Cutting a seven-site cluster with 14 bonds into fragments: lower bounds in the Hubbard model

The seven sites have one orbital each, and the 14 bonds are 1–2–…–7, 1–4, 1–7, 2–5, 2–6, 2–7, 3–6, 4–6 and 4–7. The Hamiltonian is H = −t Σ hᵢⱼ + U Σ nᵢ↑nᵢ↓, where hᵢⱼ = Σσ (c†ᵢσ cⱼσ + h.c.) hops along a bond. Here t = 1 and U = 8, so energies are in units of t.

We bound E₀, the lowest energy of this finite lattice model with four electrons, using interacting pieces of at most six sites.

Bounds are rounded outwards (lower ones down, upper ones up), unless marked “about”. Gaps and percentages come from the printed numbers.

From above, the best determinant found, with Sᶻ = 1, gives −6.607 and a Lanczos vector of spin 0 over 441 determinants gives E₀ ≤ −7.556, with a hopping energy of −8.48. For a lower bound, put xᵢ = nᵢ − 1 and qᵢ = xᵢ²/2. Since Σxᵢ = −3, the on-site terms equal 8Σqᵢ − 12, and any multiple μ(Σxᵢ + 3) can be subtracted. If H is cut into pieces, E₀ is at least the sum of their lowest eigenvalues, each taken over all electron numbers N and spins S (Anderson's bound).

Start with the stars (a site and its neighbours). A piece that lies inside a larger one is dropped. Each term is shared equally among those of the four pieces that contain it. Here μ = −3, which leaves a constant of −3. Like pieces share a row.

piece | how many | N, S | energy ≥
−(1/2)(h₁₂ + h₂₃ + h₂₅) − (1/3)(h₁₇ + h₂₆ + h₂₇ + h₃₆ + h₅₆) − (1/4)h₆₇ + (8/3)(q₁ + q₂ + q₃ + q₅) + 2(q₆ + q₇) + x₁ + x₂ + x₃ + x₅ + (3/4)(x₆ + x₇) | 2 | 4, 0 | −1.611
−(1/2)(h₁₂ + h₁₄) − (1/3)(h₁₇ + h₂₆ + h₂₇ + h₄₆ + h₄₇) − (1/4)h₆₇ + (8/3)(q₁ + q₂ + q₄) + 2(q₆ + q₇) + x₁ + x₂ + x₄ + (3/4)(x₆ + x₇) | 1 | 4, 0 | −1.290
−(1/2)(h₂₃ + h₂₅ + h₃₄ + h₄₅) − (1/3)(h₂₆ + h₂₇ + h₃₆ + h₄₆ + h₄₇ + h₅₆) − (1/4)h₆₇ + (8/3)(q₂ + q₃ + q₄ + q₅) + 2(q₆ + q₇) + x₂ + x₃ + x₄ + x₅ + (3/4)(x₆ + x₇) | 1 | 5, 1/2 | −1.652

So E₀ ≥ −3 − 2×1.611 − 1.290 − 1.652 = −9.164. The pieces' ground states disagree: ⟨h₂₇⟩ is 0.36 in {2, 3, 4, 5, 6, 7} but 0.79 in {1, 2, 4, 6, 7} (the symmetry-averaged trial state has 0.65), and ⟨q₆⟩ is 0.062 in {1, 2, 4, 6, 7} but 0.276 in {1, 3, 4, 5, 6, 7} (the trial state has 0.279). Moving a little of a term to the piece where it contributes the higher energy raises the sum.

The next table tunes the shares, then adds a free-electron piece that spans the whole graph (its minimum is −Σ|one-electron levels|), and then lets overlapping pieces trade terms Sᵢ·Sⱼ, xᵢxⱼ and longer hops that cancel in the sum. Each entry has its own tuned μ.

pieces | how many | sites in each | equal | tuned | free piece | trades | gap/hopping energy | seconds
bonds | 14 | 2 | −14.876 | −14.573 | −9.126 | −9.126 | 19% | 0.9
stars | 4 | 5–6 | −9.007 | −8.187 | −8.157 | −8.044 | 5.8% | 9.7
connected triples | 29 | 3 | −14.048 | −13.379 | −8.979 | −8.889 | 16% | 3.4
triangles and squares | 14 | 3–4 | −13.576 | −12.338 | −9.010 | −8.871 | 16% | 1.6
connected sets of four | 33 | 4 | −12.262 | −11.337 | −8.895 | −8.710 | 14% | 8.3
fused triangles and squares (joined in pairs where they share two or more sites) | 4 | 6 | −8.664 | −8.256 | −8.217 | −8.098 | 6.4% | 15

For the stars, the three steps remove 57%, 2% and 8% of the equal shares' gap. Without the free piece, the tuned bonds, connected triples, triangles and squares and connected sets of four do worse than simply dropping U, which gives about −9.83.

Here is a whole certificate on the stars, with the shares from the column “free piece” rounded. Here μ = −3.33, which leaves a constant of −2.01. Two pieces are left with no terms. A piece's slack is its mean in the trial state less its bound.

piece | copies | N, S | energy ≥ | slack
−0.74(h₁₂ + h₁₄) − 0.94h₁₇ − 0.45(h₂₆ + h₄₆) − 0.17(h₂₇ + h₄₇) − 0.35h₆₇ + 8q₁ + 2.79(q₂ + q₄) + 2q₆ + 5.12q₇ + 3.21x₁ + 1.16(x₂ + x₄) + 0.87x₆ + 2.03x₇ | 1 | 3, 1/2 | −1.787 | 0.212
−0.81(h₂₃ + h₂₅ + h₃₄ + h₄₅) − 0.39(h₂₆ + h₄₆) − 0.69(h₂₇ + h₄₇) − 0.88(h₃₆ + h₅₆) − 0.48h₆₇ + 5.21(q₂ + q₄) + 8(q₃ + q₅) + 6q₆ + 2.88q₇ + 2.17(x₂ + x₄) + 3.33(x₃ + x₅) + 2.44x₆ + 1.27x₇ | 1 | 3, 1/2 | −2.835 | 0.247
−0.26(h₁₂ + h₁₄) − 0.06h₁₇ − 0.19(h₂₃ + h₂₅ + h₃₄ + h₄₅) − 0.16(h₂₆ + h₄₆) − 0.14(h₂₇ + h₄₇) − 0.12(h₃₆ + h₅₆) − 0.17h₆₇ + 0.12x₁ + 0.02x₆ + 0.03x₇ | 1 | free | −1.534 | 0.151

So E₀ ≥ −2.01 − 1.787 − 2.835 − 1.534 = −8.166. The slacks add up to 0.610, which is this certificate's gap, and 40% of that lies in the piece on {2, 3, 4, 5, 6, 7}. The best entry in the table of all the cuts gives −8.044 ≤ E₀ ≤ −7.556.